Proving Temple's hypothesis for ¹A₁, ³A₁ and ³B₂ in HeH₃³⁺ (T shape, R = 1.5 bohr)

Two electrons move in the continuum around fixed nuclei: H(2), H(3) and He are each a distance R from H(1), with H(2) and H(3) opposite and He at right angles to them, where R = 1.5. In atomic units Ĥ = h₁ + h₂ + 1/r₁₂, with h = −∇²/2 − 1/r_H(1) − 1/r_H(2) − 1/r_H(3) − 2/r_He. Energies omit the nuclear repulsion, 2·1/1.5 + 2/1.5 + 2·2/2.121 + 1/3 ≈ 4.886. The point group is C2v, with H(1) at (0, 0, −0.60), H(2) at (0, 1.50, −0.60), H(3) at (0, −1.50, −0.60) and He at (0, 0, 0.90). In each of the sectors ¹A₁ (totally symmetric), ³A₁ and ³B₂ (transforming like y), the levels are E₀ ≤ E₁ ≤ …, with each multiplet counted once. How much repulsion must a bound on E₁ keep for Temple's inequality to bound E₀?

Bounds are rounded outwards (lower ones and ρ down, upper ones up). Gaps and widths come from the printed numbers, and the gaps are rounded up.

For a normalized ψ of K symmetrized correlated Gaussians, λ = ⟨Ĥ⟩ is an upper bound and r = (Ĥ − λ)ψ is the residual. If λ < ρ ≤ E₁, then (Ĥ − E₀)(Ĥ − ρ) ≥ 0, which gives Temple's E₀ ≥ λ − ‖r‖²/(ρ − λ). Even with half its kinetic energy, h is certified to stay above −6.2. So with T the electrons' kinetic energy and any s > 0, Ĥ + c ≥ (T + s)/2 for c = 12.4 + s/2. Dividing the product by Ĥ + c discounts the residual's short wavelengths, and gives the weighted bound E₀ ≥ λ − μ(ρ + c)/(ρ − λ) for a certified μ ≥ 2⟨r|(T + s)⁻¹|r⟩. Both norms are rounded up far enough to cover the rounding of λ.

The states of h below −0.59 are counted by the eigenvalues above 1 of its Birman–Schwinger kernel. Expanding that in 2024 Sturmians, with a bound on the rest, shows that eigenvalue number 30 is at most 0.977, so there are only 29: 12×a₁ + 7×b₂ + 7×b₁ + 3×a₂. Gaussian orbitals |i⟩ approximate those, and 4×a₁ + 2×b₂ + a₂ + 2×b₁ more, marked °, allow for correlation. Bounds on their residuals prove h ≥ Σ eᵢ|i⟩⟨i| − 0.59(1 − P), where P projects on all 38. These are the main ones used below, with their radius about the centre of charge, their mean inverse distance from each kind of centre (which shows where they sit) and their e:

orbital | √⟨r²⟩ | ⟨1/r_H(1)⟩ | ⟨1/r_H(2)⟩ | ⟨1/r_He⟩ | e
1a₁ | 1.11 | 0.83 | 0.52 | 1.83 | −3.726
2a₁ | 1.41 | 1.14 | 0.68 | 0.93 | −2.665
1b₂ | 1.77 | 0.68 | 0.82 | 0.57 | −2.286
3a₁ | 2.3 | 0.69 | 0.61 | 0.54 | −1.695
2b₂ | 2.3 | 0.48 | 0.51 | 0.59 | −1.420
4a₁ | 2.4 | 0.56 | 0.48 | 0.49 | −1.400
5a₁ | 2.7 | 0.48 | 0.44 | 0.60 | −1.318
3b₂ | 3.5 | 0.38 | 0.38 | 0.35 | −1.095
7a₁ | 4.1 | 0.35 | 0.34 | 0.32 | −0.910
5b₂ | 4.4 | 0.28 | 0.29 | 0.31 | −0.776
13a₁° | 3.1 | 0.81 | 0.62 | 0.61 | −0.497
8b₂° | 3.1 | 0.51 | 0.61 | 0.79 | −0.348
15a₁° | 2.9 | 0.58 | 0.59 | 1.29 | −0.311

Without repulsion a configuration has its bare energy, the sum of its e. A state with an electron outside P is only known to lie above −3.726 − 0.59 = −4.316, a ceiling on every bound from these orbitals. Bazley's projection restores part of the repulsion: by Cauchy–Schwarz, 1/r₁₂ is at least the operator that is (Q r₁₂ Q)⁻¹ on a set Q of configurations and 0 elsewhere, so that replacement lowers every level. A bound is set either by an eigenvalue of the matrix inside Q or by something left outside. Q starts from the lowest two configurations. Each later step adds the lowest one outside if that holds the bound down, and otherwise the one that gains most at that step. The first few give a certificate: with their bare energies D on a diagonal and a rounded matrix M ≥ Q r₁₂ Q, completing squares in D + M⁻¹ − x leaves as many negative ones as there are eigenvalues below x. That is done with the exact M⁻¹ and shown rounded, without terms under 0.0005, and rounding M and x can leave it a little below the table's row for the same configurations. The conclusions use each table's last row, and not these short certificates. Each table also shows how far below λ the two bounds on E₀ fall with that ρ, rounded up.

¹A₁ has 16·17/2 (a₁⊗a₁) + 9·10/2 (b₂⊗b₂) + 9·10/2 (b₁⊗b₁) + 4·5/2 (a₂⊗a₂) = 236 configurations. With K = 256 (120 s), λ = −6.4307971, ‖r‖² = 0.0697, s = 2, c = 13.4 and μ = 4.12×10⁻⁶.

added to Q | its bare energy | ρ set by | ρ | ρ − λ | Temple gap | weighted gap
nothing |  | 1a₁ 2a₁ | −6.391 | 0.0397971 | 1.76 | 0.0007257
(1a₁)² | −3.726 − 3.726 = −7.452 | 1a₁ 2a₁ | −6.391 | 0.0397971 | 1.76 | 0.0007257
1a₁ 2a₁ | −3.726 − 2.665 = −6.391 | Q's matrix | −5.677 | 0.7537971 | 0.0925 | 0.0000423
1a₁ 5a₁ | −3.726 − 1.318 = −5.044 | Q's matrix | −5.659 | 0.7717971 | 0.0904 | 0.0000414
1a₁ 4a₁ | −3.726 − 1.400 = −5.126 | Q's matrix | −5.655 | 0.7757971 | 0.0899 | 0.0000412
2a₁ 3a₁ | −2.665 − 1.695 = −4.360 | Q's matrix | −5.651 | 0.7797971 | 0.0894 | 0.0000410
1a₁ 15a₁° | −3.726 − 0.311 = −4.037 | Q's matrix | −5.647 | 0.7837971 | 0.0890 | 0.0000408
all 236 |  | Q's matrix | −5.579 | 0.8517971 | 0.0819 | 0.0000379

Dropping the repulsion already gives ρ > λ. For the first three, with x = −5.661:

rows of M | rows of M⁻¹, to four decimals | diagonal of D + M⁻¹ − x
1.179  −0.291  −0.133 | 0.9014  0.1847  0.0680 | −0.8896
−0.291  1.539  −0.322 | 0.1847  0.7046  0.0953 | −0.0254
−0.133  −0.322  2.638 | 0.0680  0.0953  0.3941 | 1.0111

The quadratic form is about 1.011(v₃ + 0.067v₁ + 0.094v₂)² − 0.894(v₁ − 0.199v₂)² + 0.0012v₂². Outside Q nothing is below 1a₁ 3a₁ at −5.421, so E₁ ≥ −5.661, against the table's −5.659.

³A₁ has 16·15/2 (a₁⊗a₁) + 9·8/2 (b₂⊗b₂) + 9·8/2 (b₁⊗b₁) + 4·3/2 (a₂⊗a₂) = 198 configurations. With K = 256 (110 s), λ = −5.8071864, ‖r‖² = 0.0789, s = 2, c = 13.4 and μ = 4.84×10⁻⁶.

added to Q | its bare energy | ρ set by | ρ | ρ − λ | Temple gap | weighted gap
nothing |  | 1a₁ 3a₁ | −5.421 | 0.3861864 | 0.205 | 0.0001000
1a₁ 2a₁ | −3.726 − 2.665 = −6.391 | 1a₁ 3a₁ | −5.421 | 0.3861864 | 0.205 | 0.0001000
1a₁ 3a₁ | −3.726 − 1.695 = −5.421 | 1a₁ 4a₁ | −5.126 | 0.6811864 | 0.116 | 0.0000588
1a₁ 4a₁ | −3.726 − 1.400 = −5.126 | 1a₁ 5a₁ | −5.044 | 0.7631864 | 0.104 | 0.0000530
1a₁ 5a₁ | −3.726 − 1.318 = −5.044 | Q's matrix | −4.992 | 0.8151864 | 0.0968 | 0.0000500
1a₁ 7a₁ | −3.726 − 0.910 = −4.636 | Q's matrix | −4.986 | 0.8211864 | 0.0961 | 0.0000496
1a₁ 13a₁° | −3.726 − 0.497 = −4.223 | Q's matrix | −4.979 | 0.8281864 | 0.0953 | 0.0000493
all 198 |  | Q's matrix | −4.961 | 0.8461864 | 0.0933 | 0.0000483

Dropping the repulsion already gives ρ > λ. For the first three, with x = −4.992:

rows of M | rows of M⁻¹, to four decimals | diagonal of D + M⁻¹ − x
1.949  −0.172  −0.195 | 0.5202  0.0374  0.0383 | −0.8788
−0.172  2.352  0.042 | 0.0374  0.4280  −0.0041 | −0.0010
−0.195  0.042  2.609 | 0.0383  −0.0041  0.3862 | 0.2522

The quadratic form is about −0.879(v₁ − 0.043v₂ − 0.044v₃)² + 0.254(v₃ − 0.010v₂)² + 0.0005v₂². Outside Q nothing is below 1a₁ 5a₁ at −5.044, so E₁ ≥ −5.044.

³B₂ has 16·9 (a₁⊗b₂) + 9·4 (b₁⊗a₂) = 180 configurations. With K = 256 (100 s), λ = −5.4830946, ‖r‖² = 0.0528, s = 2, c = 13.4 and μ = 5.53×10⁻⁶.

added to Q | its bare energy | ρ set by | ρ | ρ − λ | Temple gap | weighted gap
nothing |  | 1a₁ 2b₂ | −5.146 | 0.3370946 | 0.157 | 0.0001355
1a₁ 1b₂ | −3.726 − 2.286 = −6.012 | 1a₁ 2b₂ | −5.146 | 0.3370946 | 0.157 | 0.0001355
1a₁ 2b₂ | −3.726 − 1.420 = −5.146 | 2a₁ 1b₂ | −4.951 | 0.5320946 | 0.0993 | 0.0000879
2a₁ 1b₂ | −2.665 − 2.286 = −4.951 | 1a₁ 3b₂ | −4.821 | 0.6620946 | 0.0798 | 0.0000717
1a₁ 3b₂ | −3.726 − 1.095 = −4.821 | Q's matrix | −4.710 | 0.7730946 | 0.0683 | 0.0000622
1a₁ 8b₂° | −3.726 − 0.348 = −4.074 | Q's matrix | −4.707 | 0.7760946 | 0.0681 | 0.0000620
1a₁ 5b₂ | −3.726 − 0.776 = −4.502 | Q's matrix | −4.703 | 0.7800946 | 0.0677 | 0.0000617
all 180 |  | Q's matrix | −4.683 | 0.8000946 | 0.0660 | 0.0000603

Dropping the repulsion already gives ρ > λ. For the first three, with x = −4.712:

rows of M | rows of M⁻¹, to four decimals | diagonal of D + M⁻¹ − x
2.14  −0.22  −0.04 | 0.4721  0.0450  0.0100 | −0.8279
−0.22  2.33  −0.09 | 0.0450  0.4341  0.0178 | 0.0001
−0.04  −0.09  2.29 | 0.0100  0.0178  0.4376 | 0.1986

The quadratic form is about −0.828(v₁ − 0.054v₂ − 0.012v₃)² + 0.199(v₃ + 0.093v₂)² + 0.0009v₂². Outside Q nothing is below 1a₁ 3b₂ at −4.821, so E₁ ≥ −4.821.

Below, E₀ is enclosed by λ and the smallest gap. Separate Ritz calculations bound E₁ from above. The width of E₀'s enclosure is given relative to the ionization energy (the ion's ground energy, from a separate trial function, less this level's upper bound: −3.710 + 6.430 = 2.720 for ¹A₁, −3.710 + 5.807 = 2.097 for ³A₁, −3.710 + 5.483 = 1.773 for ³B₂).

sector | leading configurations of E₀ → E₁ (uncertified) | E₀ | width | E₁ | E₁ − E₀
¹A₁ | (1a₁)² (90%) → 1a₁ 2a₁ (85%) | [−6.4308350, −6.4307971] | 0.0014% | [−5.579, −5.498] | [0.851, 0.933]
³A₁ | 1a₁ 2a₁ (98%) → 1a₁ 3a₁ (97%) | [−5.8072347, −5.8071864] | 0.0023% | [−4.961, −4.932] | [0.846, 0.876]
³B₂ | 1a₁ 1b₂ (98%) → 1a₁ 2b₂ (92%) | [−5.4831549, −5.4830946] | 0.0034% | [−4.683, −4.651] | [0.800, 0.833]

The second Ritz value of ψ's Gaussians, −4.925 in ³A₁ and −4.640 in ³B₂, is above E₁ and would be a false ρ. The lowest triplet is ³A₁, as the same methods give ³B₂ ≥ −5.4831549, ³B₁ ≥ −5.055 and ³A₂ ≥ −4.563.